Two fermions and an impurity in a one-dimensional trap

Two identical fermions A of mass 4 and an atom B of mass 1 move on a continuous line, each in a harmonic trap with ħ = ω = 1. Pairs repel by gδ(x − x′), with g(AB) = 10. E is the lowest level of odd parity of the internal motion, without the centre of mass's ½.

Bounds are rounded outwards (lower ones down, upper ones up). Gaps come from the printed numbers.

In mass-scaled coordinates this is a plane oscillator, where a pair of reduced mass μ makes a δ line of strength γ = g√μ: 10√(4/5) = 8.9443 for AB. Each ordering fills a wedge of angle φ, with cos²φ = 2 × (4/5)/4² = 1/10 (71.57°) for AAB and cos²φ = (4/5) × (4/5)/1² = 16/25 (36.87°) for ABA. Free levels are 2, 4, 4, 6, 6, 6, 8, 8, …, and hard cores on all three pairs give 1 + 180°/71.57° in AAB, so 2 ≤ E ≤ 3.516.

In the free state with (0, 1) quanta along and across AA, √π V = 2 × 8.9443 × 9/10 ≈ 16.100, so first order estimates 2 + 16.100/√π = 11.083, beyond even the hard-core value.

Weinstein weakens each line by letting it act on only n Hermite modes. With G their free resolvent, each negative eigenvalue of 1/γ + G(ε) is a level lifted above ε. Take ε = 3.36 and the mode x exp(−x²/2), which leaves 1.86 for the motion across. On one line G = Γ(−0.68)/2Γ(−0.18) = 0.3239. Between lines whose directions differ by θ, √π G = Σⱼ C(2j, j) 4⁻ʲ cos²ʲ⁻¹θ (cos²θ − 2j sin²θ)/(2j + 2 − ε):
AB and the other AB, θ = 180° − 36.87°: −√(16/25) × [−1/1.36 − (1/25)/0.64 − (24/125)/2.64 − (608/3125)/4.64 − 0.161/6.64 + …], so the whole series gives G = 0.4387.
On the normalized difference of the AB modes, 1/γ + G = 0.1118 + 0.3239 − 0.4387 ≈ −0.0030. Of one free level under 3.36, none can stay, so E ≥ 3.36. At 3.41, 0.060 lifts zero of one, too few.

Rayleigh–Ritz with polynomials in each wedge's polar coordinates gives upper bounds. Gaps are relative to the shift from 2, about 1.42.
n | trial functions | lower | upper | gap | time
1 | hard cores | 3.36 | 3.52 | 11% | 40 ms
2 | 12 | 3.420 | 3.451 | 2.2% | 50 ms
4 | 40 | 3.42312 | 3.42349 | 0.026% | 50 ms
8 | 84 | 3.423392 | 3.423438 | 0.0032% | 80 ms
16 | 180 | 3.4234292 | 3.4234361 | 0.00049% | 0.17 s
32 | 288 | 3.4234349 | 3.4234361 | 8.5×10⁻⁵% | 0.44 s
So 3.4234349 ≤ E ≤ 3.4234361.

The same methods enclose the other low levels of this symmetry.
level | free | bounds (lower at n = 8) | all cores hard
second | 4 | [5.36404, 5.36416] | 3 + 180°/71.57° ≈ 5.515 in AAB
third | 4 | [5.458802, 5.458885] | 1 + 180°/36.87° ≈ 5.882 in ABA
fourth | 6 | [6.005751, 6.005752] | 1 + 360°/71.57° ≈ 6.030 in AAB
fifth | 6 | [7.30848, 7.30870] | 5 + 180°/71.57° ≈ 7.515 in AAB
sixth | 6 | [7.43934, 7.43970] | 3 + 180°/36.87° ≈ 7.882 in ABA

Scaling all couplings:
g(AB) | lower at n = 16 | upper
1 | 2.6749978 | 2.6749998
5 | 3.3199995 | 3.3200062
20 | 3.4711024 | 3.4711093
100 | 3.5066767 | 3.5066837